Two-mode Dicke model of 5 + 2 qubits

Qubits with Pauli matrices X, Y, Z form groups of N = 5 and 2, and Σₛ sums over group s. They couple to two untruncated modes through q = a + a†, q′ = b + b† and yₛ = ΣₛXᵢ/√Nₛ. In units of a's quantum,
H = a†a + 2.25b†b + 0.125Σ₁Zᵢ + Σ₂Zᵢ + 0.4qy₁ + 0.2qy₂ + 0.4q′y₂.
Enclose the ground energy E over all spin sectors, and ⟨q²⟩.

Bounds are rounded outwards (lower ones down, upper ones up), and product states' energies are rounded up. Gaps come from the printed numbers.

With |A|² = A†A, a†a = |a − a†|²/4 + q²/4 − 1/2, so the commuting coordinates x = (q, q′, y₁, y₂) have the potential xᵀKx/4, with K = [1, 0, 0.8, 0.4; 0, 2.25, 0, 0.8; 0.8, 0, 0, 0; 0.4, 0.8, 0, 0]. The qubits' splittings are Δ = 0.25, 2. If each group were an oscillator (Holstein–Primakoff), the squared frequencies would be the eigenvalues of diag(1, 2.25, 0.25, 2)(K + diag(0, 0, 0.25, 2)), so z⁴ − 10.125z³ + 26.58140625z² − 15.93203125z − 1.794825 = 0 and z ≈ −0.0965, 1.02, 2.87, 6.33. A negative root means that ⟨X⟩ = 0 is unstable at large N, so there is no estimate. A product state with ⟨X⟩ = 0.934, 0.288, and each mode in its best Gaussian state, gives E ≤ −2.9909. Ritz's method on 8928 permutation-symmetric states about ⟨X⟩ = 0 gives E ≤ −3.0621, a gain of C ≈ 0.0712.

From below, subtract |A|²/4 for one operator A on each mode and each qubit, as if the ground state were a Gaussian in x.
For a: A = (a − a†) + 0.97q − 0.015q′ + 0.815y₁ + 0.143y₂. Its commutator leaves (0.97 − 1)/2 = −0.015.
For b: A = 1.5(b − b†) − 0.022q + 1.477q′ + 0.022y₁ + 0.294y₂. Its commutator leaves (2.2155 − 2.25)/2 = −0.01725.
For a qubit of group 1: A = −icY + 0.839(X − y₁/√5) + (0.145q + 0.002q′ + 0.171y₁ − 0.011y₂)/√5. Its own X has the weight 0.839 + (0.171 − 0.839)/5 = 0.7054, so c = 0.25/0.7054 ≈ 0.35441 makes the commutator supply 0.125Z. In the sum over the group, Σ(X − y/√N)² = N − y² and its cross terms cancel, so the group costs 5(c² + 0.839²)/4 ≤ 1.037.
For a qubit of group 2: A = −icY + 1.471(X − y₂/√2) + (0.187q + 0.256q′ − 0.084y₁ + 1.432y₂)/√2. Its own X has the weight 1.471 + (1.432 − 1.471)/2 = 1.4515, so c = 2/1.4515 ≈ 1.3779, and the cost is 2(c² + 1.471²)/4 ≤ 2.0313.
Let W's rows be the linear forms in x that end each A. What is left of K is
K + diag(0, 0, 0.839², 1.471²) − WᵀW = [0.002622, −0.001118, 0.000847, 0.001569; −0.001118, 0.002706, 0.000893, 0.001337; 0.000847, 0.000893, 0.002915, −0.000844; 0.001569, 0.001337, −0.000844, 0.006211].
That is positive semidefinite, with the nonzero pivots 0.0026, 0.0022, 0.0019, 2.9e-4, so E ≥ −0.015 − 0.01725 − 1.037 − 2.0313 = −3.10055.

With more digits, and with parts of W left out:
restriction | lower bound | gap/C | time
no x in the modes' A (adiabatic) | −4.616 | 22 | 10 ms
W diagonal | −4.258 | 17 | 10 ms
no q or q′ in the qubits' A | −3.157 | 1.3 | 10 ms
no y in the modes' A | −3.500 | 6.2 | 10 ms
no restriction | −3.0951 | 0.46 | 10 ms

Re-optimized squares give H + 0.05q² ≥ −2.9226 and H − 0.05q² ≥ −3.3592. Subtracting E ≤ −3.0621 and dividing shows 2.79 ≤ ⟨q²⟩ ≤ 5.942 in the ground state, where a's vacuum has 1.

With one thing changed, and C taken afresh in each row:
change | product state's ⟨X⟩ | its energy | oscillator estimate | E | gap/C
mode–qubit couplings × 0.25 | 0, 0 | −2.6250000 | −2.6366445 | [−2.6365574, −2.6365493] | 7.0e-4
× 0.5 | 0, 0 | −2.62500 | −2.68046 | [−2.67717, −2.67679] | 0.0073
× 0.75 | 0.751, 0.121 | −2.6794 | unstable | [−2.7885, −2.7787] | 0.099
× 1.5 | 0.99, 0.668 | −4.316 | unstable | [−4.424, −4.381] | 0.66
× 2 | 0.997, 0.872 | −6.643 | unstable | [−6.738, −6.681] | 1.5
each N × 4 | 0.934, 0.288 | −11.963 | unstable | [−12.061, −12.026] | 0.56
each N × 20 | 0.934, 0.288 | −59.819 | unstable | [−59.914, −59.881] | 0.53